Delsarte–Yudin bounds for 17 particles on a circle with the Hertzian repulsion max(0, 1 − r/1.1)^(5/2)

N = 17 classical particles lie on the unit circle in ℝ², and r is the chord between two. The energy E sums max(0, 1 − r/1.1)^(5/2) over all 136 pairs, and E₀ is its minimum. Particles may coincide.

Bounds are rounded outwards (lower ones down, upper ones up). Gaps and the slack on the trial come from the printed bounds.

Write max(0, 1 − r/1.1)^(5/2) as f(t), with t = x·y = 1 − r²/2. For a pair at the angle θ put P_k(t) = cos kθ. By the addition theorem, each structure factor S_k = 1 + (2/17) Σ_pairs P_k(t) is a sum of squares. For h = Σ c_k P_k,
E = 144.5 c₀ − 8.5 h(1) + Σ_pairs (f − h) + 8.5 Σ_(k≥1) c_k S_k,
so E₀ ≥ 144.5 c₀ − 8.5 h(1) if h ≤ f and c₁, c₂, … ≥ 0. Numerically f = 0.101 + 0.192 P₁ + 0.165 P₂ + 0.128 P₃ + 0.0912 P₄ + 0.0610 P₅ + 0.0404 P₆ + 0.0284 P₇ + 0.0218 P₈ + … No coefficient with 1 ≤ k ≤ 20 is below −10⁻⁵.

Linear programs find h, and interval arithmetic proves h ≤ f. The dual optimum (uncertified) gives a particle w partners at each contact point t, and its first negative S_k shows the least degree worth trying next. Up to degree 1 nothing beats h = 0 noticeably.
degree | t (w) with w ≥ 0.01 | f(t) | lower bound | next S_k ≤ −0.002 (k ≤ 30) | seconds
2 | −1 (5.5), 0.433 (10.5) | 0, 0.0002 | 0.01 | S₃ = −15 | 0.08
3 | −0.718 (8.3), 0.647 (7.7) | 0, 0.027 | 1.76 | S₄ = −15 | 0.08
4 | −1 (3.3), −0.331 (6.6), 0.754 (6) | 0, 0, 0.079 | 4.06 | S₅ = −14 | 0.08
5 | −0.87 (5.6), −0.029 (5.5), 0.816 (4.9) | 0, 0, 0.135 | 5.63 | S₆ = −14 | 0.09
7 | −0.926 (4.2), −0.401 (4.2), 0.324 (3.1), 0.41 (1), 0.88 (3.5) | 0, 0, 0, 2×10⁻⁵, 0.229 | 6.904 | S₈ = −13 | 0.06
9 | −0.952 (3.4), −0.599 (3.3), −0.028 (3.3), 0.545 (3.2), 0.909 (2.8) | 0, 0, 0, 0.006, 0.293 | 7.120 | S₁₀ = −13 | 0.1
12 | −1 (1.3), …, 0.244 (2), 0.466 (1), 0.711 (2.1), 0.929 (2.1) | 0, …, 0, 0.001, 0.053, 0.35 | 7.3202 | S₁₃ = −8.1 | 0.1
30 | −0.983 (2), …, 0.092 (2), 0.446 (2), 0.739 (2), 0.932 (2) | 0, …, 0, 0.0004, 0.069, 0.36 | 7.330825 | – | 0.2

The best of 300 descents has, numerically, the same distances around every particle. Its pairs lie at t = −0.983 (×17), −0.850 (×17), −0.603 (×17), −0.274 (×17), 0.092 (×17), 0.446 (×17), 0.739 (×17), 0.932 (×17), where f = 0, 0, 0, 0, 0, 0.0003801, 0.06900, 0.3619 (at the unrounded t). Its S_k start 0, 0, 0, 0, 0, 0, 0, 0. Its verified energy gives 7.330825 ≤ E₀ ≤ 7.331082. Random positions average 13.782, so the correlation energy (the amount that the upper bound saves) is 6.451. Relative to the correlation energy, the gap is 113% at degree 2, 86% at 3, 51% at 4, 26% at 5, 6.6% at 7, 3.3% at 9, 0.17% at 12 and 0.0040% at 30.

A short certificate is exactly
h = 0.08664 + 0.1649 P₁ + 0.1392 P₂ + 0.1038 P₃ + 0.068 P₄ + 0.039 P₅ + 0.0199 P₆ + 0.0094 P₇ + 0.0043 P₈ + 0.0017 P₉,
with h ≤ f proved on 32 subintervals. It has h(1) = 0.63684 against f(1) = 1, so E₀ ≥ 7.106. Its slack on the trial is 0.225. From unrounded values, the S_k supply under 0.1% of that. The table shares out the rest, assigning the trial's pairs to the nearest local minimum of f − h.
t | P₁, P₂, P₃, P₄, P₅, P₆, P₇, P₈, P₉ | f | h | pairs | share of slack
−0.953 | −0.953, 0.816, −0.603, 0.333, −0.032, −0.273, 0.551, −0.778, 0.932 | 0 | −0.00006 | 34 | 8.4%
−0.589 | −0.589, −0.306, 0.95, −0.813, 0.008, 0.804, −0.954, 0.32, 0.577 | 0 | −0.00011 | 17 | 0.9%
−0.023 | −0.023, −0.999, 0.069, 0.996, −0.115, −0.99, 0.16, 0.983, −0.206 | 0 | −0.00014 | 34 | 14.4%
0.545 | 0.545, −0.406, −0.987, −0.67, 0.257, 0.95, 0.779, −0.101, −0.889 | 0.00642 | 0.00621 | 17 | 12.3%
0.909 | 0.909, 0.653, 0.277, −0.148, −0.547, −0.846, −0.991, −0.956, −0.747 | 0.29321 | 0.29320 | 34 | 64.0%

The same h gives E₀ ≥ 0.04332N² − 0.31842N for every N.
N | lower | upper
15 | 4.970 | 5.096
16 | 5.995 | 6.169
17 | 7.106 | 7.331082
18 | 8.304 | 8.600
19 | 9.588 | 9.977